Two bosons in a double well, in one dimension

Two bosons (ħ = m = 1) move in the continuum on the whole line, in the potential v(x) = −2.5 exp(−(x + 1.25)²) − 2 exp(−(x − 1.25)²). They have the Rydberg-dressed repulsion w(r) = 0.5/[1 + (r/2)⁶]. E is the lowest level, and E′ the second level.

Bounds, including those on v and orbital energies, are rounded outwards (lower ones down, upper ones up). Gaps come from the printed numbers.

Cutting the line at ±10 with Neumann conditions can only lower E, and v ≥ −0.001 outside. With one or two particles out there, their repulsion dropped and the rest bounded as below, the energy is at least −1.640 − 0.001 = −1.641 or −2 × 0.001 = −0.002. So a lower bound for |x| < 10 holds on the whole line, up to −1.641.

Inside the cuts, orbitals 1 to 3 have energies of at least −1.640, −1.194, −0.271. Dropping w gives E ≥ −2 × 1.640 = −3.280.

A preliminary trial state gives E ≤ −2.87. Bazley's inequality w ≥ P[P(w + c)⁻¹P]⁻¹P − c holds for any projection P and shift c > 0. If P keeps the orbital products with energy under the cutoff −2.87 + c, all others stay at or above −2.87, and a finite matrix gives the bound. For the orbitals (1,1) alone, ⟨w⟩ ≈ 0.443 would become 1/2.971 − 0.02 ≈ 0.317 at c = 0.02. The cutoff −2.85 keeps one state and gives −2.964. The best trial state's main configurations in the first eight orbitals have these uncertified weights.
orbitals | energy | in that matrix's lowest state | in the best trial state
(1,1) | −2 × 1.640 = −3.280 | 1.0000 | 0.9001
(1,2) | −1.640 − 1.194 = −2.834 | left out | 0.0849
(2,2) | −2 × 1.194 = −2.388 | left out | 0.0105
(1,3) | −1.640 − 0.271 = −1.911 | left out | 0.0035
(2,3) | −1.194 − 0.271 = −1.465 | left out | 0.0007
all others | – | under 0.0005 | 0.0003

Rayleigh–Ritz with walls at ±10 gives upper bounds, and gaps are relative to w's effect, 0.408.
c | cutoff | Neumann states | lower | upper | gap | time
0.02 | −2.85 | 1 | −2.97 | −2.83 | 34% | 20 ms
0.7 | −2.17 | 3 | −2.876 | −2.865 | 2.7% | 20 ms
1.5 | −1.37 | 9 | −2.8726 | −2.8712 | 0.34% | 20 ms
3 | 0.13 | 36 | −2.87206 | −2.87160 | 0.11% | 30 ms
5 | 2.13 | 107 | −2.87192 | −2.87178 | 0.034% | 40 ms
10 | 7.13 | 275 | −2.8718924 | −2.8718858 | 0.0016% | 80 ms
So −2.8718924 ≤ E ≤ −2.8718858. Removing one particle leaves one particle in [−1.63986, −1.63985], costing 1.2320258 to 1.2320424.

The same method encloses the other states.
state | bound without w (inside the cuts) | main orbitals and weight | lower | upper | minus E
second level | −2.834 | (1,2), 86% | −2.5530143 | −2.5530046 | [0.3188715, 0.3188878]
third level | −2.388 | (2,2), 94% | −1.9829049 | −1.9828981 | [0.8889809, 0.8889943]

Other repulsions give:
w | E | E′ − E
0.05/[1 + (r/2)⁶] | [−3.23566, −3.23565] | [0.43109, 0.43111]
0.125/[1 + (r/2)⁶] | [−3.17049, −3.17048] | [0.40815, 0.40817]
0.25/[1 + (r/2)⁶] | [−3.06498, −3.06497] | [0.37151, 0.37154]
0.75/[1 + (r/2)⁶] | [−2.71599, −2.71598] | [0.32369, 0.32371]